Onsager's bound for 50 line charges in an anisotropic harmonic trap

50 classical line charges (or point vortices) move in a plane, each of charge q = 1. A pair at distance r has the energy −qq′ ln r, and the trap gives each particle (x² + 6y²)/2. Enclose the lowest energy E₀.

Bounds are rounded outwards (lower ones down, upper ones up). Gaps come from the printed bounds.

Onsager's idea is to smear each charge over a disc of radius a. By Newton's theorem that can only lower the repulsions, and it adds the self-energy q²(1/8 − ½ ln a). The result is a charged fluid, whose energy is convex in its density, so it can't lie below the fluid's equilibrium.

The fluid. A uniform ellipse with charge Q = 50 and semi-axes X, Y has the inner field 2Q(x/X, y/Y)/(X + Y). To cancel the trap it needs X(X + Y) = 100 and Y(X + Y) = 50/3. So (X + Y)² = 350/3, X = 9.2582 and Y = 1.543. Its energy is Q²[3/8 − ½ ln((X + Y)/2)] = 2500[3/8 − ¼ ln(175/6)] = −1170.642.

Smearing also raises a particle's trap energy by (7/8)qa². The two costs are least at a² = (2/7)q, when the disc has the fluid's density, and then total q²(3/8 − ½ ln a). So a = 0.5345, and with the unrounded a each particle costs 0.68819. Subtracting 34.410 gives E₀ ≥ −1205.052.

The best of 300 numerical descents gives −1205.052 ≤ E₀ ≤ −1204.715. Smearing adds 3.571 to each of its second moments Σqx², which the table compares with the fluid's.
axis | fluid's edge | farthest particle | fluid's moment | crystal's | smeared crystal's
x | 9.26 | 8.67 | 1071 | 1069 | 1073
y | 1.54 | 1.03 | 29.76 | 25.92 | 29.49

Overlapping discs account for 19.2% of the gap (uncertified, from unrounded values): 71 pairs within 1.07, the closest at 0.87. The rest is the smeared crystal's energy above the fluid's. Relative to Σq² = 50, the gap is 0.67%. Other shapes, each at its best size, do no better:
smearing | lower bound | gap
hollow rings | −1207.47 | 5.5%
Gaussian clouds | −1206.02 | 2.6%